The curvature of the energy in N for the Bose–Hubbard model on a graph of eight sites and 15 bonds

The bonds ⟨ij⟩ are 1–2, 1–3, 1–4, 1–5, 1–6, 2–7, 2–8, 3–7, 3–8, 4–7, 4–8, 5–7, 5–8, 6–7, 6–8. N bosons have H = −Σ t(bᵢ†bⱼ + bⱼ†bᵢ) + Σ U nᵢ(nᵢ − 1)/2. With E(N) the lowest eigenvalue, is G = E(N + 1) + E(N − 1) − 2E(N) positive?
  (a) N = 2; t = 1; U = 6 on sites 1, 7, 8 and 12 elsewhere
  (b) N = 2; t = 1; U = 20

Bounds are rounded outwards (lower ones down, upper ones up). Percentages come from the rounded numbers as printed.

(a) Take N = 1. Use the symmetric wavefunction ψ of the N positions, labelled by the sites' occupations. A hop from a site with n bosons then carries a factor n. No off-diagonal element is positive, so by Perron–Frobenius some ground state is nonnegative and has every symmetry. Up to the site permutations (2 3 4 5 6), (1 7), (1 8) and (2 3), the amplitudes (with their weights) are ψ₁ on 10000000 (3), ψ₂ on 01000000 (5). The weight w counts the configurations that share an amplitude, times N!/Π nᵢ!. H is symmetric for the squared norm Σ wψ², and ⟨H⟩ = Σ wψ(Hψ)/Σ wψ². On the amplitudes, H acts as
  (Hψ)₁ = −5ψ₂
  (Hψ)₂ = −3ψ₁
For any positive ψ, the lowest level is a weighted average of the entry-by-entry ratios Hψ/ψ, as the overlap of ψ with that nonnegative ground state shows. So the least ratio is a lower bound (Barta), while ⟨H⟩ is an upper bound. ψ = (31, 24) gives Hψ = (−120, −93), with ratios of about −3.87, −3.875. The least gives E(1) ≥ −31/8 = −3.875, and ⟨H⟩ = (−11160 − 11160)/(2883 + 2880) = −7440/1921 ≤ −3.8729.

Take N = 2. The amplitudes (with their weights) are ψ₁ on 20000000 (3), ψ₂ on 11000000 (30), ψ₃ on 10000010 (6), ψ₄ on 02000000 (5), ψ₅ on 01100000 (20). Now
  (Hψ)₁ = 6ψ₁ − 10ψ₂
  (Hψ)₂ = −ψ₁ − 2ψ₃ − ψ₄ − 4ψ₅
  (Hψ)₃ = −10ψ₂
  (Hψ)₄ = −6ψ₂ + 12ψ₄
  (Hψ)₅ = −6ψ₂
ψ = (14, 18, 25, 6, 15) gives Hψ = (−96, −130, −180, −36, −108), with ratios of about −6.86, −7.22, −7.2, −6, −7.2. The least gives E(2) ≥ −65/9 ≥ −7.2223, and ⟨H⟩ = (−4032 − 70200 − 27000 − 1080 − 32400)/(588 + 9720 + 3750 + 180 + 4500) = −7484/1041 ≤ −7.1892.

Take N = 3. The amplitudes (with their weights) are ψ₁ on 30000000 (3), ψ₂ on 21000000 (45), ψ₃ on 20000010 (18), ψ₄ on 12000000 (45), ψ₅ on 11100000 (180), ψ₆ on 11000010 (90), ψ₇ on 10000011 (6), ψ₈ on 03000000 (5), ψ₉ on 02100000 (60), ψ₁₀ on 01110000 (60). Now
  (Hψ)₁ = 18ψ₁ − 15ψ₂
  (Hψ)₂ = −ψ₁ + 6ψ₂ − 2ψ₃ − 2ψ₄ − 8ψ₅
  (Hψ)₃ = −5ψ₂ + 6ψ₃ − 10ψ₆
  (Hψ)₄ = −2ψ₂ + 12ψ₄ − 4ψ₆ − ψ₈ − 4ψ₉
  (Hψ)₅ = −2ψ₂ − 4ψ₆ − 2ψ₉ − 3ψ₁₀
  (Hψ)₆ = −2ψ₃ − 2ψ₄ − 8ψ₅ − ψ₇
  (Hψ)₇ = −15ψ₆
  (Hψ)₈ = −9ψ₄ + 36ψ₈
  (Hψ)₉ = −3ψ₄ − 6ψ₅ + 12ψ₉
  (Hψ)₁₀ = −9ψ₅
ψ = (7, 13, 19, 7, 18, 23, 35, 2, 6, 17) gives Hψ = (−69, −125, −181, −60, −181, −231, −345, 9, −57, −162), with ratios of about −9.86, −9.62, −9.53, −8.57, −10.06, −10.04, −9.86, 4.5, −9.5, −9.53. The least gives E(3) ≥ −181/18 ≥ −10.0556, and ⟨H⟩ = (−1449 − 73125 − 61902 − 18900 − 586440 − 478170 − 72450 + 90 − 20520 − 165240)/(147 + 7605 + 6498 + 2205 + 58320 + 47610 + 7350 + 20 + 2160 + 17340) ≤ −9.9032.

Hence G ≥ −10.0556 − 3.875 − 2·(−7.1892) = 0.4478 and G ≤ −9.9032 − 3.8729 − 2·(−7.2223) = 0.6685, a range of 37% of the uncertified numerical value 0.599. So G > 0, and at any chemical potential μ strictly between −3.3142 and −2.8664, E − μN is lower at N = 2 than at 1 or 3.

(b) Take N = 1. Up to the site permutations (2 3 4 5 6), (1 7), (1 8) and (2 3), the amplitudes (with their weights) are ψ₁ on 10000000 (3), ψ₂ on 01000000 (5). Now
  (Hψ)₁ = −5ψ₂
  (Hψ)₂ = −3ψ₁
ψ = (31, 24) gives Hψ = (−120, −93), with ratios of about −3.87, −3.875. The least gives E(1) ≥ −31/8 = −3.875, and ⟨H⟩ = (−11160 − 11160)/(2883 + 2880) = −7440/1921 ≤ −3.8729.

Take N = 2. The amplitudes (with their weights) are ψ₁ on 20000000 (3), ψ₂ on 11000000 (30), ψ₃ on 10000010 (6), ψ₄ on 02000000 (5), ψ₅ on 01100000 (20). Now
  (Hψ)₁ = 20ψ₁ − 10ψ₂
  (Hψ)₂ = −ψ₁ − 2ψ₃ − ψ₄ − 4ψ₅
  (Hψ)₃ = −10ψ₂
  (Hψ)₄ = −6ψ₂ + 20ψ₄
  (Hψ)₅ = −6ψ₂
ψ = (3, 7, 10, 2, 6) gives Hψ = (−10, −49, −70, −2, −42), with ratios of about −3.33, −7, −7, −1, −7. The least gives E(2) ≥ −7, and ⟨H⟩ = (−90 − 10290 − 4200 − 20 − 5040)/(27 + 1470 + 600 + 20 + 720) ≤ −6.9228.

Take N = 3. The amplitudes (with their weights) are ψ₁ on 30000000 (3), ψ₂ on 21000000 (45), ψ₃ on 20000010 (18), ψ₄ on 12000000 (45), ψ₅ on 11100000 (180), ψ₆ on 11000010 (90), ψ₇ on 10000011 (6), ψ₈ on 03000000 (5), ψ₉ on 02100000 (60), ψ₁₀ on 01110000 (60). Now
  (Hψ)₁ = 60ψ₁ − 15ψ₂
  (Hψ)₂ = −ψ₁ + 20ψ₂ − 2ψ₃ − 2ψ₄ − 8ψ₅
  (Hψ)₃ = −5ψ₂ + 20ψ₃ − 10ψ₆
  (Hψ)₄ = −2ψ₂ + 20ψ₄ − 4ψ₆ − ψ₈ − 4ψ₉
  (Hψ)₅ = −2ψ₂ − 4ψ₆ − 2ψ₉ − 3ψ₁₀
  (Hψ)₆ = −2ψ₃ − 2ψ₄ − 8ψ₅ − ψ₇
  (Hψ)₇ = −15ψ₆
  (Hψ)₈ = −9ψ₄ + 60ψ₈
  (Hψ)₉ = −3ψ₄ − 6ψ₅ + 20ψ₉
  (Hψ)₁₀ = −9ψ₅
ψ = (2, 6, 8, 4, 16, 20, 33, 1, 4, 16) gives Hψ = (30, −34, −70, −29, −148, −185, −300, 24, −28, −144), with ratios of about 15, −5.67, −8.75, −7.25, −9.25, −9.25, −9.09, 24, −7, −9. The least gives E(3) ≥ −37/4 = −9.25, and ⟨H⟩ = (180 − 9180 − 10080 − 5220 − 426240 − 333000 − 59400 + 120 − 6720 − 138240)/(12 + 1620 + 1152 + 720 + 46080 + 36000 + 6534 + 5 + 960 + 15360) ≤ −9.1087.

Hence G ≥ −9.25 − 3.875 − 2·(−6.9228) = 0.7206 and G ≤ −9.1087 − 3.8729 − 2·(−7) = 1.0184, a range of 34% of the numerical value 0.880. So G > 0, and at any chemical potential μ strictly between −3.0478 and −2.3272, E − μN is lower at N = 2 than at 1 or 3.